4 bosons with linear attraction and Coulomb repulsion in 3D

In the 3D continuum (ħ = 1), 4 bosons have H = Σ pᵢ²/2 + Σ (1/rᵢⱼ + rᵢⱼ), with 6 pairs. Bound the lowest energy E at zero total momentum.

Final and intermediate bounds are rounded outwards (lower ones down, upper ones up), with their coefficients rounded in the safe direction. Gaps come from the printed numbers.

1. Hall and Post's identity. At zero total momentum Σ pᵢ² = Σ (pᵢ − pⱼ)²/4, so H is 1/2 of a sum over pairs of h = −∇² + 2/r + 2r.

2. A Coulomb envelope. Positive powers of r are convex in 1/r, so they lie above their tangents, and −∇² − g/r ≥ −g²/(2ℓ + 2)² at angular momentum ℓ.
Touching at r = 1.32, h ≥ −∇² + 5.28 − 1.4848/r ≥ 5.28 − 1.4848²/4 ≥ 4.7288.
So E ≥ 3·4.7288 ≥ 14.186.

3. Local energies. If φu > 0 and Q = r(h − ε)(φu)/φ ≥ 0, then h ≥ ε at that angular momentum, by Barta's inequality. The polynomial u is the series solution of Q = 0, cut off and rounded down.
ε = 5.0, φ = exp(−1.2r): Q = −ru″ − (2 − 2.4r)u′ + (4.4 − 6.44r + 2r²)u.
Then u = 1 + 2.2r gives Q ≥ 8.52r − 12.2r² + 4.4r³ ≥ 0, as 12.2² ≤ 4·8.52·4.4.
ε = 5.30, φ = exp(−2r): Q = −ru″ − (2 − 4r)u′ + (6 − 9.3r + 2r²)u.
Then u = 1 + 3r + 3.45r² + 1.86r³ gives Q ≥ 0.08r² + 7.395r³ − 10.40r⁴ + 3.72r⁵ ≥ 0, as 10.40² ≤ 4·7.395·3.72.
ε = 5.39, φ = exp(−2.4r): Q = −ru″ − (2 − 4.8r)u′ + (6.8 − 11.15r + 2r²)u.
Then u = 1 + 3.4r + 4.71r² + 3.44r³ + 1.36r⁴ gives Q ≥ 0.03r + 0.054r² + 0.0115r³ + 6.424r⁴ − 8.284r⁵ + 2.72r⁶ ≥ 0, as 8.284² ≤ 4·6.424·2.72.
ε = 5.47, φ = exp(−3.1r): Q = −ru″ − (2 − 6.2r)u′ + (8.2 − 15.08r + 2r²)u.
Then u = 1 + 4.1r + 7.326r² + 7.590r³ + 5.056r⁴ + 2.234r⁵ + 0.6311r⁶ gives Q ≥ 0.004r + 0.0076r² + 0.01592r³ + 0.0228r⁴ + 0.00212r⁵ + 5.0752r⁶ − 5.0490r⁷ + 1.2622r⁸ ≥ 0, as 5.0490² ≤ 4·5.0752·1.2622.
The first polynomial gives E ≥ 3·5.0 = 15, and the last E ≥ 3·5.47 = 16.41.

4. A trial state. With all 4 in exp(−r²/2), the relative motion has the oscillator energy 9/2, half of it kinetic, and Σ⟨1/rᵢⱼ⟩ = 6·√(2/π) ≤ 4.7874 and Σ⟨rᵢⱼ⟩ = 6·2√(2/π) ≤ 9.5747.

5. The upper bound. Stretching that state by t gives ⟨H⟩ ≤ 9/(4t²) + 4.7874/t + 9.5747t. At t = 0.99, E ≤ 16.611.

Result: 16.41 ≤ E ≤ 16.611. Relative to the trial state's kinetic energy, (9/4)/0.99² ≈ 2.30, the gaps are 105% (Coulomb envelope), 70.0% (first polynomial) and 8.7% (last polynomial). The pair's numerical solution, which guided each ε, would give 16.525 (uncertified).

Second case. 4 bosons have H = Σ pᵢ²/2 + Σ (2/rᵢⱼ + rᵢⱼ), with 6 pairs.

1. Hall and Post's identity. At zero total momentum Σ pᵢ² = Σ (pᵢ − pⱼ)²/4, so H is 1/2 of a sum over pairs of h = −∇² + 4/r + 2r.

2. A Coulomb envelope.
Touching at r = 1.62, h ≥ −∇² + 6.48 − 1.2488/r ≥ 6.48 − 1.2488²/4 ≥ 6.0901.
So E ≥ 3·6.0901 ≥ 18.270.

3. Local energies.
ε = 6.2, φ = exp(−r): Q = −ru″ − (2 − 2r)u′ + (6 − 7.2r + 2r²)u.
Then u = 1 + 3r gives Q ≥ 16.8r − 19.6r² + 6r³ ≥ 0, as 19.6² ≤ 4·16.8·6.
ε = 6.5, φ = exp(−1.4r): Q = −ru″ − (2 − 2.8r)u′ + (6.8 − 8.46r + 2r²)u.
Then u = 1 + 3.4r + 4.03r² gives Q ≥ 23.20r² − 27.30r³ + 8.06r⁴ ≥ 0, as 27.30² ≤ 4·23.20·8.06.
ε = 6.62, φ = exp(−1.8r): Q = −ru″ − (2 − 3.6r)u′ + (7.6 − 9.86r + 2r²)u.
Then u = 1 + 3.8r + 5.4r² + 3.7r³ gives Q ≥ 0.3r + 0.052r² + 22.4r³ − 25.7r⁴ + 7.4r⁵ ≥ 0, as 25.7² ≤ 4·22.4·7.4.
ε = 6.82, φ = exp(−2.8r): Q = −ru″ − (2 − 5.6r)u′ + (9.6 − 14.66r + 2r²)u.
Then u = 1 + 4.8r + 9.716r² + 11.14r³ + 8.062r⁴ + 3.803r⁵ + 1.121r⁶ gives Q ≥ 0.004r + 0.0448r² + 0.01944r³ + 0.0136r⁴ + 0.00188r⁵ + 8.7992r⁶ − 8.8279r⁷ + 2.242r⁸ ≥ 0, as 8.8279² ≤ 4·8.7992·2.242.
The first polynomial gives E ≥ 3·6.2 = 18.6, and the last E ≥ 3·6.82 = 20.46.

4. A trial state. As in the last case.

5. The upper bound. Stretching that state by t gives ⟨H⟩ ≤ 9/(4t²) + 9.5748/t + 9.5747t. At t = 1.18, E ≤ 21.029.

Result: 20.46 ≤ E ≤ 21.029. Relative to the trial state's kinetic energy, (9/4)/1.18² ≈ 1.62, the gaps are 170% (Coulomb envelope), 150% (first polynomial) and 35.1% (last polynomial). The pair's numerical solution would give 20.662 (uncertified).